Saturation field of competing exchange on a six-coordinated trigonal net, J = (1, 1, −1)

Spins 1/2 sit on an infinite six-coordinated trigonal net. Its 3D cell has six sites (A1 to A6), and A3(0,0,1) is A3 shifted by (0,0,1) cells. Each cell's 18 bonds form three symmetry classes:
class 1, J₁ = 1: A1–A3, A1–A3(0,0,1), A2–A6, A2–A6(0,−1,0), A4–A5, A4–A5(−1,0,0) (making chains)
class 2, J₂ = 1: A1–A2, A1–A2(−1,0,0), A3–A4, A3–A4(0,−1,0), A5–A6, A5–A6(0,0,−1) (making chains)
class 3, J₃ = −1: A1–A2(0,0,−1), A1–A2(−1,−1,0), A3–A4(0,0,−1), A3–A4(−1,−1,0), A5–A6(0,−1,0), A5–A6(1,0,−1) (making chains)
H = Σ J Sᵢ·Sⱼ − h Σ Sᶻᵢ counts each bond once, with ħ = 1. Bound h*, the least h at which the fully polarized state is a ground state.

Bounds are rounded outwards (lower ones down, upper ones up). Gaps and percentages come from the printed bounds.

Let p₁, p₂, p₃ average the singlet projector Π = 1/4 − S·S by class, and n average ν = 1/2 − Sᶻ. A cell's energy exceeds the polarized state's by −6p₁ − 6p₂ + 6p₃ + 6hn. Since 0 ≤ Πᵢⱼ ≤ νᵢ + νⱼ, and the antiferromagnetic couplings sum to 4 at A1, h* ≤ 4.

Give a magnon, or one flipped spin, the amplitudes u = −1, 1, 0, 0, 0, 0 on A1, A2, A3, A4, A5, A6, changing sign with each step along the second or third axis. A bond's Π is then (Δu)²/2, and by class Σ(Δu)² is 4 × 1² = 4, 2 × 2² = 8 and 0. So h* ≥ (4 + 8)/(2 × 2) = 3.

Each of these optimized states lies below the polarized one for h under its entry, by interval arithmetic.
state | h* ≥
one magnon, with Bloch phases (99°, 100°, −100°) per cell | 3.151
24 unentangled spins, repeated by (1,1,−2) (1,0,1) (0,1,1), with n = 0.06 | 2.931
one 16-site and one 8-site cluster, repeated by (1,1,−2) (1,0,1) (0,1,1), with n = 0.08 | 2.932
one 16-site and one 8-site cluster joined by six 4-site gates, repeated by (1,1,−2) (1,0,1) (0,1,1), with n = 0.09 | 2.934
A search for compact bound states of two, three or four magnons found none that beats one magnon.

Spread the coefficients of −6p₁ − 6p₂ + 6p₃ + 6hn over a cluster to make an operator W, perhaps with added terms whose weights cancel over equivalent places. If W ≥ 0, then summing its symmetry copies shows that no state lies below the polarized one, so h* ≤ h. Here are six of 47 clusters tried with tuned weights, each the best trade-off of bound and simplicity in its size range, except V, picked as a weaker contrast:
I, A1 with four of its six neighbours and one further site: A1, A3(0,0,1), A3, A2(−1,0,0), A2(0,0,−1), A4
II, A1 with five of its six neighbours and two further sites: A1, A3(0,0,1), A3, A2(−1,0,0), A2(0,0,−1), A2(−1,−1,0), A6(−1,−1,0), A4
III, a hexagon with four of its 22 neighbours: A1, A2, A6(0,−1,0), A5, A4, A3, A3(0,0,1), A2(0,0,−1), A6(0,0,−1), A1(0,0,1)
IV, a hexagon with six of its 22 neighbours: A1, A2, A6, A5, A4, A3, A3(0,0,1), A6(0,0,−1), A2(0,0,−1), A5(−1,0,0), A1(0,0,1), A1(0,0,−1)
V, a hexagon with six of its 24 neighbours: A1, A2, A6(0,−1,0), A5(0,−1,0), A4(0,−1,0), A3, A5, A2(0,0,−1), A3(1,0,0), A4, A1(1,0,0), A6(0,−1,−1)
VI, a hexagon with seven of its 22 neighbours: A1, A2, A6, A5, A4, A3, A3(0,0,1), A6(0,0,−1), A2(0,0,−1), A6(0,−1,0), A5(−1,0,0), A1(0,0,1), A1(0,0,−1)
The table has the best h at which a search by Newton's method certified each, to 0.001, with the number of free weights in brackets.
cluster | sites | equal weights | tuned weights | added pair terms | added three-site terms | gap relative to 3.151 | seconds
I | 6 | 5.358 | 3.237 (8) | 3.237 (16) | 3.237 (20) | 2.7% | 0.8
II | 8 | 5.048 | 3.237 (13) | 3.227 (37) | 3.227 (61) | 2.4% | 1
III | 10 | 4.305 | 3.237 (19) | 3.196 (65) | not run | 1.4% | 6
IV | 12 | 4.478 | 3.235 (25) | not run | not run | 2.7% | 3
V | 12 | 4.390 | 3.505 (5) | 3.156 (15) | not run | 0.16% | 6
VI | 13 | 4.283 | 3.235 (28) | not run | not run | 2.7% | 9

At h = 3.24, number the sites of I from 1 to 6 and share out these weights evenly:
Π, class 1, total −6: −3 over 1–2; −3 over 1–3
Π, class 2, total −6: 0 over 1–4; −6 over 3–6
Π, class 3, total 6: 0 over 1–5; 6 over 2–6
ν, total 19.44: 4.346 over 1; 1.858 over 2; 7.858 over 3; 0.004 over 4; 0.004 over 5; 5.37 over 6
With 1 to 6 flipped spins, W's lowest levels are 0.0037, 0.0077, 0.012, 0.46, 5.6, 19. Interval Cholesky factorization proves W ≥ 0.0037 outside the polarized state, where it vanishes, so h* ≤ 3.24. The table's 3.237 comes from a separate certificate at that h, with the weights tuned to seven decimals.

The best upper bound is the table's entry for V with added pair terms, whose certificate isn't printed. So 3.151 ≤ h* ≤ 3.156. Cluster V closes 99% of the distance from 4 to 3.151. No state tried beats the single magnon's 3.151, but the bounds leave room for one.